Jaynes–Cummings–Hubbard model on the stacked honeycomb lattice at filling 1/2

Each site of the infinite stacked honeycomb lattice (honeycomb layers directly above one another) holds any number of photons a, and one two-level atom with lowering operator σ, so that n = a†a + σ†σ counts excitations. A site has 3 in-plane bonds and 2 interlayer bonds.
H = −Σ_in-plane K_ij − ½ Σ_interlayer K_ij + Σ u_i, with K_ij = a_i†a_j + h.c. and u = −20(a†σ + σ†a).
Bound e, the lowest energy per site at mean density ⟨n⟩ = 1/2.

Bounds and percentage ranges are rounded outwards (lower ends down, upper ends up), and the tail's coefficients down. Gaps and other percentages come from the printed numbers.

Anderson's bound writes H as a sum of overlapping cluster Hamiltonians h, each at least its lowest level. A chemical potential handles the density: replacing u by v = u + 20n shifts e by 10. Each h conserves N = Σ n, so small N can be diagonalized (levels at or near the minimum are rounded down, to certified floors). For the tail of large N, h is bounded by a sum of one-site floors, since ±K_ij ≤ n_i + n_j, and a tangent to the lower polariton, −20√n, gives u ≥ −45/4 − (80/9)n.
An in-plane bond has h = −K₁₂ + ¼(v₁ + v₂). On |σ, σ⟩, |a, σ⟩, |a, a⟩, |aσ, 0⟩, |a², 0⟩ (symmetrized) it is [10, −5√2, 0, 0, 0; −5√2, 10, −5√2, −1, 0; 0, −5√2, 10, 0, −2; 0, −1, 0, 10, −5√2; 0, 0, −2, −5√2, 10]. For N = 0…3 the lowest levels are 0, −0.525, −0.448, 1.201. For whole n the floor is (16/9)n − 2.8125 ≥ 1.7n − 2.8125 on each end, so h ≥ 1.7N − 5.625, which is at least 1.175 from N = 4 on.
An interlayer bond has 1/2 times the h of an in-plane bond.
So e ≥ −10 + 3/2 × (−0.525) − 0.2625 ≥ −11.050.

For the star of bonds around a site, let h be 0.5u + 10.42n at the centre, plus the mean of 0.36u + 7.58n − 1.5K over its 3 in-plane neighbours, plus the mean of 0.14u + 2.86n − 0.5K over its 2 interlayer neighbours. For N = 0…6 the lowest levels are 0, −0.253, −0.339, −0.3515, −0.296, −0.145, 0.212, and none is below 0.908 from there to N = 20. For whole n the floor is 3.9755n − 5.625 ≥ 0.53n − 5.625 on the centre, 0.96n − 1.35 ≥ 0.53n − 1.35 on each of 3 tips and (251/450)n − 0.7875 ≥ 0.53n − 0.7875 on each of 2 tips, so h ≥ 0.53N − 11.25, which is at least −0.12 from N = 21 on. The stars add up to H with u replaced by u + 20.86n, so e ≥ −10.43 − 0.3515 ≥ −10.782.

Trial states bound e from above. The best Gutzwiller product of one-site states that was found has probabilities P(0), P(1), … ≈ 0.513, 0.474, 0.013, <0.001, … with |⟨a⟩| = 0.46 and |⟨σ⟩| = 0.38. From its unrounded amplitudes, on-site energy −9.8237 and hopping −0.8376 give e ≤ −10.661. Products of clusters of 2 sites, holding 1/3 of the in-plane bonds, give −10.670. Those of 4 sites, holding 1/2 of the in-plane bonds, give −10.674.

In the table, a cluster's bonds first have equal weights within a class, each with its share of its ends. Then each u, n and bond gets its own weight. The chemical potential is optimized for every entry. Sectors up to the listed N are certified one by one, on symmetric states, which hold the lowest level by Perron–Frobenius. An asterisk means that the tail's floor is reached, so a higher N could do better. Gaps from the reweighted bounds to −10.674 are relative to T = 0.844, the size of the hopping energy in the cluster product.
clusters | sites | N ≤ | states in the largest sector | e ≥ (equal) | e ≥ (reweighted) | gap | seconds
bonds | 2, 2 | 18 | 37 | −11.050 | −11.050 | 45% | 0.1
pairs of adjacent bonds of one class | 3, 3 | 7 | 106 | −10.852 | −10.851 | 21% | 0.4
4-rings | 4 | 8 | 364 | −10.883 | −10.883 | 25% | 0.2
stars | 6 | 18 | 112390 | −11.184* | −10.777* | 12% | 53
two 4-rings on one bond | 6, 6 | 15 | 106348 | −10.821 | −10.792 | 14% | 64

For the stars, leaving the weights of n or of u unoptimized gives −10.870 or −10.801. With all weights free, also making equivalent sites agree on every P(n) up to n = 4 adds nothing visible. Thus −10.777 ≤ e ≤ −10.674, and the Gutzwiller bound is too high by 1.5% to 14% of T.

With the hopping scaled by s, using reweighted pairs of adjacent bonds of one class:
s | e ≥ | Gutzwiller e ≤
1/4 | −10.187 | −10.134
1/2 | −10.392 | −10.287
3/4 | −10.614 | −10.463
5/4 | −11.103 | −10.881
3/2 | −11.368 | −11.122
2 | −11.930 | −11.657
As e is concave in s, the true hopping energy at s = 1 is at least (−11.93 + 10.674)/1 = −1.256 and at most (−10.674 + 10.187)/0.75 < −0.649.